Casimir bounds for a Heisenberg magnet on an infinite three-leg ladder

Site i has spin sᵢ and spin vector Sᵢ (ħ = 1). H is the sum of h over all shifts of the site numbers by multiples of 3. Enclose the ground-state energy per cell, e₀, for
  (a) h = S₁·S₂ + S₁·S₄ + S₂·S₃ + S₂·S₅ + S₃·S₆, with all spins 1
  (b) h = 2S₁·S₂ + 2S₁·S₄ + 2S₂·S₃ + 3S₂·S₅ + 2S₃·S₆, with spin 1/2 on sites 1 and 3; 3/2 on site 2
  (c) h = 3S₁·S₂ + 2S₁·S₄ + 2S₂·S₃ + 3S₂·S₅ + 3S₃·S₆, with all spins 3/2
  (d) h = S₁·S₂ + S₁·S₄ + S₂·S₃ + 3S₂·S₅ + S₃·S₆, with spin 3/2 on sites 1 and 3; 1/2 on site 2

Bounds are rounded outwards (lower ones down, upper ones up). Percentages come from the rounded numbers as printed.

(a) Giving each term its own lowest eigenvalue, e₀ ≥ −10. Larger blocks can do better, and the addition of angular momenta solves some of them. Translates of a term count as the same term.

If the spins of two groups of sites add up to p ≥ q, the scalar product of their spin vectors is at least −q(p + 1). Allowing stars (a site with some of its neighbours), write h as the sum of the left sides in
  (1/2)S₄·(S₁ + S₅ + S₇) ≥ −(1/2)·1·4 = −2
  (1/2)S₅·(S₂ + S₄ + S₆ + S₈) ≥ −(1/2)·1·5 = −5/2
  (1/2)S₆·(S₃ + S₅ + S₉) ≥ −2
The shared terms add up: (1/2)·2 = 1 for S₁·S₄, S₂·S₅, S₃·S₆; 1/2 + 1/2 = 1 for S₁·S₂, S₂·S₃. So e₀ ≥ −13/2 = −6.5. Allowing bipartite blocks (two groups with every bond between them) gains nothing.

For an upper bound, take the state, repeated every six sites, with
  S₁ᶻ = S₃ᶻ = S₅ᶻ = −1, S₂ᶻ = S₄ᶻ = S₆ᶻ = 1
A bond between separate factors of the state gives ⟨Sᵢᶻ⟩⟨Sⱼᶻ⟩. Two cells give e₀ ≤ [−1 − 1 − 1 − 1 − 1 − 1 − 1 − 1 − 1 − 1]/2 = −5.

Hence −6.5 ≤ e₀ ≤ −5, a gap of 30% of the trial energy's depth below the spectrum's mean (at 0). A ring of 9 sites, which the trial state does not fit, gives −4.835 (uncertified).

(b) Term by term, e₀ ≥ −77/4.

Allowing stars, write h as the sum of the left sides in
  (1/2)S₄·(S₁ + S₇) ≥ −(1/2)·(1/2)·2 = −1/2
  (1/2)S₄·(S₁ + S₅ + S₇) ≥ −(1/2)·(1/2)·(7/2) = −7/8
  (3/2)S₅·(S₂ + S₄ + S₆ + S₈) ≥ −(3/2)·(3/2)·5 = −45/4
  (1/2)S₆·(S₃ + S₉) ≥ −1/2
  (1/2)S₆·(S₃ + S₅ + S₉) ≥ −7/8
Here (1/2)·2 + (1/2)·2 = 2 for S₁·S₄, S₃·S₆; 1/2 + 3/2 = 2 for S₁·S₂; (3/2)·2 = 3 for S₂·S₅; 3/2 + 1/2 = 2 for S₂·S₃. So e₀ ≥ −14. Allowing bipartite blocks gains nothing.

For an upper bound, take the state, repeated every six sites, with
  S₁ᶻ = S₃ᶻ = −1/2, S₂ᶻ = 3/2, S₄ᶻ = S₆ᶻ = 1/2, S₅ᶻ = −3/2
Two cells give e₀ ≤ [2·(−1/2)·(3/2) + 2·(−1/2)·(1/2) + 2·(3/2)·(−1/2) + 3·(3/2)·(−3/2) + 2·(−1/2)·(1/2) + 2·(1/2)·(−3/2) + 2·(1/2)·(−1/2) + 2·(−3/2)·(1/2) + 3·(−3/2)·(3/2) + 2·(1/2)·(−1/2)]/2 = −43/4 = −10.75.

Hence −14 ≤ e₀ ≤ −10.75, a gap of 30% of the trial energy's depth below the spectrum's mean (at 0). A ring of 9 sites, which the trial state does not fit, gives −9.472.

(c) Term by term, e₀ ≥ −195/4.

Allowing stars, write h as the sum of the left sides in
  (1/2)S₁·S₂ ≥ −(1/2)·(3/2)·(5/2) = −15/8
  S₄·(S₁ + S₅ + S₇) ≥ −(3/2)·(11/2) = −33/4
  (3/2)S₅·(S₂ + S₄ + S₆ + S₈) ≥ −(3/2)·(3/2)·7 = −63/4
  S₆·(S₃ + S₉) ≥ −(3/2)·4 = −6
  (1/2)S₆·(S₃ + S₅ + S₉) ≥ −(1/2)·(3/2)·(11/2) = −33/8
Here 1/2 + 1 + 3/2 = 3 for S₁·S₂; 1·2 = 2 for S₁·S₄; (3/2)·2 = 3 for S₂·S₅; 3/2 + 1/2 = 2 for S₂·S₃; 1·2 + (1/2)·2 = 3 for S₃·S₆. So e₀ ≥ −36. Allowing bipartite blocks gains nothing.

For an upper bound, take the state, repeated every six sites, with
  S₁ᶻ = S₃ᶻ = S₅ᶻ = 3/2, S₂ᶻ = S₄ᶻ = S₆ᶻ = −3/2
Two cells give e₀ ≤ [3·(3/2)·(−3/2) + 2·(3/2)·(−3/2) + 2·(−3/2)·(3/2) + 3·(−3/2)·(3/2) + 3·(3/2)·(−3/2) + 3·(−3/2)·(3/2) + 2·(−3/2)·(3/2) + 2·(3/2)·(−3/2) + 3·(3/2)·(−3/2) + 3·(−3/2)·(3/2)]/2 = −117/4 = −29.25.

Hence −36 ≤ e₀ ≤ −29.25, a gap of 23% of the trial energy's depth below the spectrum's mean (at 0).

(d) Term by term, e₀ ≥ −49/4.

Allowing stars, write h as the sum of the left sides in
  (1/2)S₄·(S₁ + S₇) ≥ −(1/2)·(3/2)·4 = −3
  (1/2)S₅·(S₂ + S₈) ≥ −1/2
  S₅·(S₂ + S₄ + S₆ + S₈) ≥ −(1/2)·5 = −5/2
  (1/2)S₆·(S₃ + S₉) ≥ −3
Here (1/2)·2 = 1 for S₁·S₄, S₃·S₆; (1/2)·2 + 1·2 = 3 for S₂·S₅. So e₀ ≥ −9. Allowing bipartite blocks gains nothing.

For an upper bound, take the state, repeated every six sites, with
  S₄ + S₆ + S₈ (spin 7/2) and S₅ coupled to spin 3 up, with scalar product −9/4 and ⟨S₄ᶻ⟩ = ⟨S₆ᶻ⟩ = 81/56, ⟨S₅ᶻ⟩ = −3/8, ⟨S₈ᶻ⟩ = 27/56
  S₁ᶻ = S₃ᶻ = −3/2
In a group of sites at its largest spin p, Sᵢ acts as sᵢ/p times the group's spin, and an inner bond gives sᵢsⱼ. The moments follow from a rule: if spins p and q are coupled to total spin S with Sᶻ = S, the first has the mean z component [S(S+1) + p(p+1) − q(q+1)]/(2S + 2). Two cells give e₀ ≤ [(−3/2)·(27/56) + (−3/2)·(81/56) + (27/56)·(−3/2) + 3·(27/56)·(−3/8) + (−3/2)·(81/56) − 27/28 + (81/56)·(−3/2) − 27/28 + 3·(−9/28) + (81/56)·(−3/2)]/2 = −6075/896 ≤ −6.7801.

Hence −9 ≤ e₀ ≤ −6.7801, a gap of 33% of the trial energy's depth below the spectrum's mean (at 0).